Whole electrons as constraints: ScH⁻ as its bond stretches, (5e, 7o)

The bond length is set to r = 1.91, 3.8, 4.8 and 6.1 Å. At each point H is the Coulomb Hamiltonian of 5 electrons in the 7 active orbitals of a ²A₁ CASSCF/cc-pVDZ solution, with 9 inner orbitals (5 a₁, 2 b₁, 2 b₂) kept full. This finite model is defined by its integrals in double precision, and its lower bounds say nothing about the continuum.

The active orbitals are rotated to diagonalize their Löwdin population on one side of the bond, A (Sc), assigned to A if that exceeds ½, and made natural within each side. At 6.1 Å, A has orbitals 1, 2, 3, 4, 5 and 6 of these (C2v labels), where outer means beyond the valence shells:
1 (a₁): Sc 4sσ
2 (a₁): Sc 3dδ
3 (a₁): outer Sc pσ
4 (b₁): outer Sc pπ
5 (b₂): outer Sc pπ
6 (a₂): Sc 3dδ
7 (a₁): H 1sσ

E(r) is H's lowest doublet eigenvalue, in millihartree (mEh) from −760.340 hartree, and the stretching energy is E(6.1 Å) − E(1.91 Å). Do the density-matrix lower bounds share out fractions of an electron, and what does it buy to forbid that?

Energy bounds are rounded outwards (lower ones down, upper ones up). The gaps and percentages that follow come from the printed numbers.

⟨H⟩ is linear in the one- and two-electron density matrices (the moments), so its minimum under conditions that every state obeys is a lower bound, here certified in interval arithmetic. The minimizing moments are called the optimum. With annihilators a, occupations n = a†a and their total N, ⟨B†B⟩ ≥ 0 for any linear combination B of monomials aa (D), a†a† (Q) or a†a (G). For aaa (T1) or a†aa (T2), the three-electron terms cancel in ⟨B†B + BB†⟩ ≥ 0. With S_z = S = 1/2, the sum rules are ⟨X(N↑ − 3)⟩ = ⟨X(N↓ − 2)⟩ = ⟨XS₊⟩ = 0 for X = 1 or a†a.

A count K, meaning a sum of occupations with integer coefficients, has integer eigenvalues, so ⟨(K − j)(K − j − 1)⟩ ≥ 0 for every whole j. This cut is linear in the moments. It says that if ⟨K⟩ has the fractional part f, then K's variance is at least f(1 − f), where G only asks for 0.

Full CI gives a numerically exact trial state Ψ, and a stretching energy of 88.557 mEh. Each lower bound below is followed by its gap to the trial energy, as a share of that. N_A counts the active electrons on A, and is listed by its mean and variance (rounded and uncertified).
r | E ≤ | N_A in Ψ | E ≥ by DQG | its N_A | E ≥ by DQG+T1+T2 | its N_A
1.91 Å | 0.276 | 4.088, 0.393 | −0.255 (0.60%) | 4.088, 0.392 | 0.271 (0.0056%) | 4.088, 0.393
3.8 Å | 49.012 | 3.785, 0.274 | 47.073 (2.2%) | 3.789, 0.269 | 49.002 (0.011%) | 3.785, 0.274
4.8 Å | 70.133 | 3.707, 0.240 | 67.19 (3.3%) | 3.720, 0.233 | 70.122 (0.012%) | 3.707, 0.240
6.1 Å | 88.833 | 3.755, 0.190 | 83.97 (5.5%) | 3.770, 0.182 | 88.808 (0.028%) | 3.756, 0.190
At 6.1 Å neither optimum clearly breaks the cut for N_A, but other counts can still be too sharp.

At 6.1 Å, Ψ has the leading weights |2110001⟩ 0.683, |2100002⟩ 0.227, |0112001⟩ 0.026, |0110201⟩ 0.026 (digits are occupations), and the mean occupations 1.84, 0.99, 0.75, 0.09, 0.09, 0.00, 1.24. The DQG optimum has 1.81, 0.99, 0.70, 0.13, 0.13, 0.01, 1.23. A search over coefficients 0 and ±1 now adds, at first one at a time, cuts that are violated by over 0.001 (n with no arrow counts both spins). Each line describes the optimum under the cuts above it, only the first few are shown, and a sum marked ≈ was taken before rounding. From DQG, each line's cut is the best of up to six tried.

From DQG, where E ≥ 83.97:
K = n₂ + n₇ − n₁↓ has the mean 0.991 + 1.230 − 0.896 ≈ 1.325 and, from its terms' variances and covariances, the variance 0.009 + 0.181 + 0.093 + 2(0.006 − 0.016 − 0.041) ≈ 0.181, below 0.325×0.675 = 0.219 (in Ψ, 1.318 and 0.257). Imposing ⟨(K − 1)(K − 2)⟩ ≥ 0 gives E ≥ 84.11, with 2.9% of the gap closed.
K = n₃ + n₇ − n₂ − n₆↑ has the mean 0.936 and the variance 0.025, below 0.936×0.064 = 0.060 (in Ψ, 1.004 and 0.018). Imposing ⟨K(K − 1)⟩ ≥ 0 gives E ≥ 84.55, with 12% of the gap closed so far.
K = n₁↓ + n₃↑ + n₇↑ − n₂ − n₆↓ has the mean 0.882 and the variance 0.066, below 0.882×0.118 = 0.104 (in Ψ, 0.923 and 0.080). Imposing ⟨K(K − 1)⟩ ≥ 0 gives E ≥ 84.70, with 15% of the gap closed so far.
K = n₃↓ + n₇ − n₂ has the mean 0.588 and the variance 0.224, below 0.588×0.412 = 0.242 (in Ψ, 0.625 and 0.247). Imposing ⟨K(K − 1)⟩ ≥ 0 gives E ≥ 84.81, with 17% of the gap closed so far.
K = n₂ + n₆↓ − n₃↑ − n₇ has the mean −0.609 and the variance 0.215, below 0.391×0.609 = 0.238 (in Ψ, −0.635 and 0.245). Imposing ⟨K(K + 1)⟩ ≥ 0 gives E ≥ 84.97, with 21% of the gap closed so far.

At 3.8 Å, the orbitals are 1 [Sc 4sσ, a₁], 2 [Sc 3dδ, a₁], 3 [outer Sc pσ, a₁], 4 [outer Sc pπ, b₁], 5 [outer Sc pπ, b₂], 6 [Sc 3dδ, a₂] and 7 [H 1sσ, a₁], with the first 6 on A. Ψ has the leading weights |2110001⟩ 0.613, |2100002⟩ 0.243, |2120000⟩ 0.048, |0112001⟩ 0.027, and the mean occupations 1.82, 0.99, 0.78, 0.10, 0.10, 0.00, 1.22. The DQG optimum has 1.81, 0.99, 0.77, 0.10, 0.10, 0.01, 1.21.

From DQG, where E ≥ 47.073:
K = n₂↓ + n₆↓ − n₃↑ − n₇↑ has the mean −0.975 and the variance 0.013, below 0.025×0.975 = 0.024 (in Ψ, −0.997 and 0.003). Imposing ⟨K(K + 1)⟩ ≥ 0 gives E ≥ 47.250, with 9.1% of the gap closed.
K = n₂ + n₄↑ + n₅↑ + n₆↑ − n₆↓ has the mean 1.0968 and the variance 0.0800, below 0.0968×0.9032 = 0.0874 (in Ψ, 1.0844 and 0.0773). Imposing ⟨(K − 1)(K − 2)⟩ ≥ 0 gives E ≥ 47.270, with 10% of the gap closed so far.
K = n₃↓ + n₄↓ + n₅↑ + n₇↓ has the mean 1.0896 and the variance 0.0781, below 0.0896×0.9104 = 0.0816 (in Ψ, 1.0930 and 0.0846). Imposing ⟨(K − 1)(K − 2)⟩ ≥ 0 gives E ≥ 47.284, with 11% of the gap closed so far.
K = n₁↑ + n₂ + n₄↑ + n₅↓ + n₆ has the mean 2.0187 and the variance 0.0146, below 0.0187×0.9813 = 0.0184 (in Ψ, 2.0025 and 0.0032). Imposing ⟨(K − 2)(K − 3)⟩ ≥ 0 gives E ≥ 47.303, with 12% of the gap closed so far.
K = n₃↓ + n₄↑ + n₅↓ + n₇↓ has the mean 1.0893 and the variance 0.0781, below 0.0893×0.9107 = 0.0813 (in Ψ, 1.0930 and 0.0846). Imposing ⟨(K − 1)(K − 2)⟩ ≥ 0 gives E ≥ 47.315, with 12% of the gap closed so far.

The lower bounds after up to 66 such cuts each (at most 12 a round), with the share of each gap that the cut for N_A alone closes, and that all of them close (– if the search found none violated by over 0.001 at the start, or there was no gap):
r | DQG and cuts | N_A alone | all cuts | DQG+T1+T2 and cuts | N_A alone | all cuts
1.91 Å | −0.208 (0.55%) | – | 8.9% | 0.271 (0.0056%) | – | –
3.8 Å | 47.345 (1.9%) | – | 14% | 49.002 (0.011%) | – | –
4.8 Å | 67.92 (2.5%) | – | 25% | 70.122 (0.012%) | – | –
6.1 Å | 85.47 (3.8%) | – | 31% | 88.808 (0.028%) | – | –

At 6.1 Å, DQG with cuts (15 s, the whole search included) is still looser than DQG+T1+T2 without (4.7 s). In this orbital space the stretching energy is at least 83.97 − 0.276 = 83.694 mEh by DQG, and at least 88.808 − 0.276 = 88.532 by DQG+T1+T2.